Three charges, L = 1 with even parity, symmetric: from a local energy fitted at a few configurations to a proof

Particles 1, 2 and 3 move with masses 1, 1 and 0.5 and charges −1, −1 and 4, and their centre of mass is at rest. The distances of 1 and 2 from 3 are a and b, and from each other u. Throughout, ∇² stands for Σ∇ᵢ²/mᵢ and ∇f·∇g for Σ∇ᵢf·∇ᵢg/mᵢ, summed over the moving particles. E is the lowest level with orbital angular momentum 1 and even parity whose spatial wave function is symmetric in 1 and 2. In units with ħ = 1, in which the Coulomb energy of unit charges at unit distance is 1,
  H = −∇²/2 + V, with V = −4/a − 4/b + 1/u.
A large variational calculation gives E ≈ −0.893783 (computed), and the continuum for this symmetry starts at −2/3 (the symmetry rules out s orbitals). The task is to prove a lower bound without a basis set.

Use Hylleraas's coordinates s = a + b, t = a − b and u. Let p = ab, and let c = (a² + b² − u²)/(2ab) be the cosine of the angle at 3. So V = 1/u − 4s/p, and the configurations are |t| ≤ u ≤ s. The Cartesian coordinates x₁, y₁, x₂, y₂ are measured from 3. The lowest state with angular momentum 0 about the z axis is unique and has no nodes beyond those that its symmetry forces, so it is χ times a function of s, t and u that is even in t, where χ = (x₁y₂ − y₁x₂)st. As ∇²χ = 0, ∇²(χf) = χΔf, where Δf = ∇²f + 2∇χ·∇f/χ. Then
  |∇s|² = 6 + 4c, |∇t|² = 6 − 4c, |∇u|² = 2, ∇s·∇t = 0, ∇s·∇u = s(1 − c)/u, ∇t·∇u = t(1 + c)/u, Δs = 12/s + 12s/p + 8c/s, Δt = 12/t − 12t/p − 8c/t, Δu = 12/u.

The local energy of φ = χ exp(−S) is
  W = Hφ/φ = V + ΔS/2 − |∇S|²/2.
For any state ψ of this form, integration by parts gives ⟨ψ|H − W|ψ⟩ = ∫|∇ψ − ψ∇φ/φ|²/2 ≥ 0, so E ≥ inf W (Barta's inequality). Here S must be finite inside the region. It may have cusps, but no kink across a surface, which would add a delta function to W. It is easy to choose the coefficients that maximize the lowest W on a sample of configurations, but that proves nothing, since the optimum tends to push W down wherever it is not sampled. So minimize W numerically to find a counterexample, a simple configuration where W is lower, add it to the sample, and optimize again. The coefficients are rounded one at a time, optimizing the rest again. Rounding can lower W a little. The final bound is a round number just below inf W, and its gap to E comes from the printed numbers. Where W can diverge, the constraint is that its leading coefficient is not negative. Limits are for ε → 0⁺.

Take S = αs + βu + γt²/s + δ ln(5 + s) + η ln(300 + u²), for which
  ∂S/∂s = α − γt²/s² + δ/(5 + s),
  ∂S/∂t = 2γt/s,
  ∂S/∂u = β + 2ηu/(300 + u²),
  ΔS = 12(α + 3γ)/s + 12β/u + 12αs/p − 36γt²/(sp) + 8(α − 3γ)c/s + 28η/(300 + u²) − 8ηu²/(300 + u²)² + 12δ/(s(5 + s)) + 12δs/(p(5 + s)) + 8δc/(s(5 + s)) − 6δ/(5 + s)² − 4δc/(5 + s)².
The last three terms of S were picked by scanning about 30 simple ones, with constants sized from the variational wave function. That scan already optimized S over all configurations, and proved E ≥ −0.98 with
  S = 0.28s − 0.12u − 0.129t²/s + 3.4 ln(5 + s) + 6.4 ln(300 + u²).
Here the coefficients are found again from a sample, and the known optimum's gap to E sets how finely to round, and when to stop.

Begin with a sample of typical configurations, drawn at random from the variational wave function and moved to the nearest points of a coarse grid:
  s = 17.5, t = 5, u = 7.5 (39° apart as seen from 3): W ≈ −0.862 + 2.01α + 0.8β + 0.13γ + 0.0805δ + 0.0375η − (2.13α + 0.121β − 0.174γ + 0.0949δ + 0.00511η)² − (0.993β + 0.341γ + 0.0418η)² − (0.596γ)²
  s = 12, t = 10, u = 11 (87° apart as seen from 3): W ≈ −4.273 + 7.061α + 0.5455β − 12.18γ + 0.4046δ + 0.03052η − (1.758α + 0.2962β − 1.221γ + 0.1034δ + 0.01548η)² − (0.9551β + 0.8292γ + 0.04991η)² − (2.719γ)²
  s = 12.5, t = 10, u = 10 (in line on the same side of 3): W ≈ −3.456 + 6.133α + 0.6β − 9.76γ + 0.3341δ + 0.0325η − (2.236α − 1.431γ + 0.1278δ)² − (β + 1.6γ + 0.05η)²
  s = 7.5, t = 2.5, u = 5 (76° apart as seen from 3): W ≈ −2.2 + 4.533α + 1.2β + 0.8γ + 0.3403δ + 0.04213η − (1.871α + 0.3007β − 0.2079γ + 0.1497δ + 0.009251η)² − (0.9537β + 0.2184γ + 0.02935η)² − (1.031γ)²
  s = 11, t = 10, u = 10 (in line on the same side of 3): W ≈ −8.281 + 13.48α + 0.6β − 30.62γ + 0.823δ + 0.0325η − (2.236α − 1.848γ + 0.1398δ)² − (β + 1.818γ + 0.05η)²
  s = 8.5, t = 5, u = 7.5 (109° apart as seen from 3): W ≈ −2.745 + 4.871α + 0.8β − 1.908γ + 0.3479δ + 0.03753η − (1.534α + 0.4885β − 0.5309γ + 0.1137δ + 0.02057η)² − (0.8726β + 0.3044γ + 0.03674η)² − (2.226γ)²

Round 1. The best coefficients for the sample are about η = 30, δ = 2.9, γ = −0.116, β = −0.885 and α = 0.341, and the lowest W in it is then −0.800. That is above the computed E, so W must be lower somewhere else.
A counterexample is s = 5 + ε, t = ε, u = ε (particles 1 and 2 together), where
  εW → 6β + 1.
With these coefficients that is −4.3, so W → −∞. Add it to the sample.

Round 2. The best coefficients for the sample are about η = 11.5, δ = 3.3, γ = −0.102, β = −0.164 and α = 0.31, and the lowest W in it is then −0.833. That is above the computed E, so W must be lower somewhere else.
A counterexample is s = 1/ε + ε, t = 1/ε, u = 1/ε (particle 2 at 3, particle 1 far away, in line on the same side of 3), where
  εW → 12α − 36γ − 8.
With these coefficients that is −0.61, so W → −∞. Add it to the sample.

Round 3. The best coefficients for the sample are about η = 10.6, δ = 2.5, γ = −0.106, β = −0.16 and α = 0.349, and the lowest W in it is then −0.839. That is above the computed E, so W must be lower somewhere else.
A counterexample is s = 1/ε + 10, t = 1/ε, u = 1/ε (particle 1 far away, in line on the same side of 3), where
  W → −5α² + 10αγ − β² − 4βγ − 9γ² + 1.2α − 3.6γ − 0.8.
With these coefficients that is −1.173. Add it to the sample.

Round 4. The best coefficients for the sample are about η = 7.5, δ = 3.7, γ = −0.128, β = 0.049 and α = 0.283, and the lowest W in it is then −0.887. That is above the computed E, so W must be lower somewhere else.
A counterexample is s = 10, t = 0, u = 10 (in line on opposite sides of 3), where
  W ≈ −1.5 + 2.6α + 0.6β + 3γ + 0.169δ + 0.0325η − (α + β + 0.0667δ + 0.05η)².
With these coefficients that is −1.160. Add it to the sample.

Round 5. The best coefficients for the sample are about η = 0.91, δ = 3.5, γ = −0.121, β = 0.168 and α = 0.306, and the lowest W in it is then −0.914.
A counterexample is s = 15, t = 10, u = 10 (in line on the same side of 3), where
  W ≈ −1.82 + 3.547α + 0.6β − 3.44γ + 0.1648δ + 0.0325η − (2.236α − 0.9938γ + 0.1118δ)² − (β + 1.333γ + 0.05η)².
With these coefficients that is −1.044. Add it to the sample.

Round 6. The best coefficients for the sample are about η = 4.2, δ = 2.6, γ = −0.124, β = −0.042 and α = 0.295, and the lowest W in it is then −0.962.
A counterexample is s = 3, t = 0, u = 3 (in line on opposite sides of 3), where
  W ≈ −5 + 8.6667α + 2β + 10γ + 1.0677δ + 0.04493η − (α + β + 0.125δ + 0.019417η)².
With these coefficients that is −1.238. Add it to the sample.

Round 7. The best coefficients for the sample are about η = 5.4, δ = 3.1, γ = −0.13, β = −0.089 and α = 0.281, and the lowest W in it is then −0.962.
A counterexample is s = 5, t = 0, u = 5 (in line on opposite sides of 3), where
  W ≈ −3 + 5.2α + 1.2β + 6γ + 0.51δ + 0.04213η − (α + β + 0.1δ + 0.03077η)².
With these coefficients that is −1.064. Add it to the sample.

Round 8. The best coefficients for the sample are about η = 6.7, δ = 3.6, γ = −0.135, β = −0.14 and α = 0.265, and the lowest W in it is then −0.964.
A counterexample is s = 8, t = 3, u = 3 (in line on the same side of 3), where
  W ≈ −1.994 + 4.741α + 2β − 0.7227γ + 0.3351δ + 0.04493η − (2.236α − 0.3144γ + 0.172δ)² − (β + 0.75γ + 0.01942η)².
With these coefficients that is −0.998. Add it to the sample.

Round 9. The best coefficients for the sample are about η = 6.5, δ = 3.5, γ = −0.132, β = −0.12 and α = 0.271, and the lowest W in it is then −0.964.
A counterexample is s = 7, t = 0, u = 7 (in line on opposite sides of 3), where
  W ≈ −2.143 + 3.714α + 0.8571β + 4.286γ + 0.3026δ + 0.03851η − (α + β + 0.08333δ + 0.04011η)².
With these coefficients that is −0.990. Add it to the sample.

Round 10. The best coefficients for the sample are about η = 7, δ = 3.7, γ = −0.132, β = −0.123 and α = 0.271, and the lowest W in it is then −0.968.
A counterexample is s = 16, t = 10, u = 13 (83° apart as seen from 3), where
  W ≈ −1.564 + 2.865α + 0.4615β − 1.846γ + 0.1291δ + 0.02678η − (1.797α + 0.3029β − 0.7021γ + 0.08559δ + 0.01679η)² − (0.953β + 0.5627γ + 0.05283η)² − (2.003γ)².
With these coefficients that is −0.991. Add it to the sample.

Round 11. The best coefficients for the sample are about η = 6.5, δ = 3.5, γ = −0.131, β = −0.125 and α = 0.275, and the lowest W in it is then −0.974.
No configuration is much lower now. With S = 0.275s − 0.125u − 0.131t²/s + 3.5 ln(5 + s) + 6.5 ln(300 + u²), the inequality W ≥ −0.987, with its denominators cleared, was verified rigorously for all configurations by Bernstein subdivision. That proves E ≥ −0.987, which leaves a gap of 0.093 to the computed E. This bound is worse than the −0.98 that the scan had already proved. Without rounding, the lowest W in the sample could reach −0.973 (computed). So no coefficients can give more than about that, and the rest of the gap needs more terms.